The fourth gap of the optical superlattice −cos 2x + 4 cos 8x

An atom on the infinite line has H = −d²/dx² + V with V = −cos 2x + 4 cos 8x, of period π, in recoil units. Bound the gap between bands 4 and 5.

Bounds are rounded outwards (lower ones down, upper ones up). Percentages, and bounds on the gap for this V, come from the printed numbers.

V is even, so by Floquet theory gap n lies between the levels aₙ and bₙ that grow out of cos nx and sin nx. Here they are a₄ and b₄, of period π. Subdividing the period proves V ≥ v = −4.72, against −5 from the amplitudes alone.

a₄ is the third level among 1, cos 2x, cos 4x, …, where
V × 1 = −cos 2x + 4 cos 8x
V cos 2x = −0.5 − 0.5 cos 4x + 2 cos 6x + 2 cos 10x
V cos 4x = −0.5 cos 2x + 2 cos 4x − 0.5 cos 6x + 2 cos 12x
Twice the mean of f(H − E)g, for f and g up to cos 4x, is the matrix

  [−2E, −1, 0]
  [−1, 4 − E, −0.5]
  [0, −0.5, 18 − E]

At E = 18.018 its pivots in Gaussian elimination (exact in sign) are −36.0, −14.0 and −0.000130. As three are negative, min–max gives a₄ < 18.018. On the omitted waves H − E ≥ q² + v − E, where q ≥ 6 is the wave number. So the Schur complement is at least the matrix minus Σ uuᵀ/(q² + v − E), with u each wave's column of couplings. For the lower bound take E = 17.96:

omitted | u | denominator
cos 6x | (0, 2, −0.5) | 36 − 4.72 − 17.96 = 13.32
cos 8x | (4, 0, 0) | 64 − 4.72 − 17.96 = 41.32
cos 10x | (0, 2, 0) | 100 − 4.72 − 17.96 = 77.32
cos 12x | (0, 0, 2) | 144 − 4.72 − 17.96 = 121.32

The entries that change are
(1, 1): −35.92 − 16/41.32 ≈ −36.307222
(2, 2): −13.96 − 4/13.32 − 4/77.32 ≈ −14.312033
(2, 3): −0.5 + 1/13.32 ≈ −0.424925
(3, 3): 0.04 − 0.25/13.32 − 4/121.32 ≈ −0.011739

The pivots become −36.3, −14.3 and 0.000901. As only two are negative, a₄ ≥ 17.96.

b₄ is the second level among sin 2x, sin 4x, sin 6x, …, where
V sin 2x = −0.5 sin 4x − 2 sin 6x + 2 sin 10x
V sin 4x = −0.5 sin 2x − 2 sin 4x − 0.5 sin 6x + 2 sin 12x
V sin 6x = −2 sin 2x − 0.5 sin 4x − 0.5 sin 8x + 2 sin 14x
Up to sin 6x the matrix is

  [4 − E, −0.5, −2]
  [−0.5, 14 − E, −0.5]
  [−2, −0.5, 36 − E]

At E = 14.018 its pivots are −10.0, 0.00696 and −0.644. As two are negative, b₄ < 14.018. For the lower bound take E = 13.985:

omitted | u | denominator
sin 8x | (0, 0, −0.5) | 64 − 4.72 − 13.985 = 45.295
sin 10x | (2, 0, 0) | 100 − 4.72 − 13.985 = 81.295
sin 12x | (0, 2, 0) | 144 − 4.72 − 13.985 = 125.295
sin 14x | (0, 0, 2) | 196 − 4.72 − 13.985 = 177.295

The entries that change are
(1, 1): −9.985 − 4/81.295 ≈ −10.034204
(2, 2): 0.015 − 4/125.295 ≈ −0.016925
(3, 3): 22.015 − 0.25/45.295 − 4/177.295 ≈ 21.986919

The pivots become −10.0, 0.00799 and 2.33. As only one is negative, b₄ ≥ 13.985.

So 3.942 ≤ a₄ − b₄ ≤ 4.033. With other numbers of waves in each sector:

waves | b₄ | a₄ | uncertainty/gap | time
3 | [13.985, 14.018] | [17.960, 18.018] | 2.3% | 2 ms
4 | [13.985, 14.018] | [17.967, 18.001] | 1.7% | 2 ms
5 | [13.985, 14.018] | [17.967, 18.001] | 1.7% | 1 ms
6 | [13.987002, 13.987016] | [17.967, 18.000] | 0.83% | 2 ms
7 | [13.9870030, 13.9870056] | [17.968280, 17.968312] | 0.00087% | 2 ms

The gap therefore lies in [3.9812744, 3.9813090].

Perturbatively, a₄ − b₄ is about twice the amplitude for scattering from wave number −4 to 4. Keeping only forward steps:
−4 → −2 → 0 → 2 → 4: (−0.5)×(−0.5)×(−0.5)×(−0.5)/(12×16×12) ≈ 2.71×10⁻⁵
−4 → 4: 2
Twice their sum is about 4.00, which is 1.00 times the true value.

Changing one amplitude:

amplitude of cos 8x | a₄ − b₄
−4 | [−3.99, −3.98]
0 | [0.000054, 0.000055]
2 | [1.99, 2.00]
4 | [3.98, 3.99]
8 | [7.95, 7.96]
12 | [11.9, 12.0]

The change of sign proves that gap 4 closes for some amplitude between −4 and 0.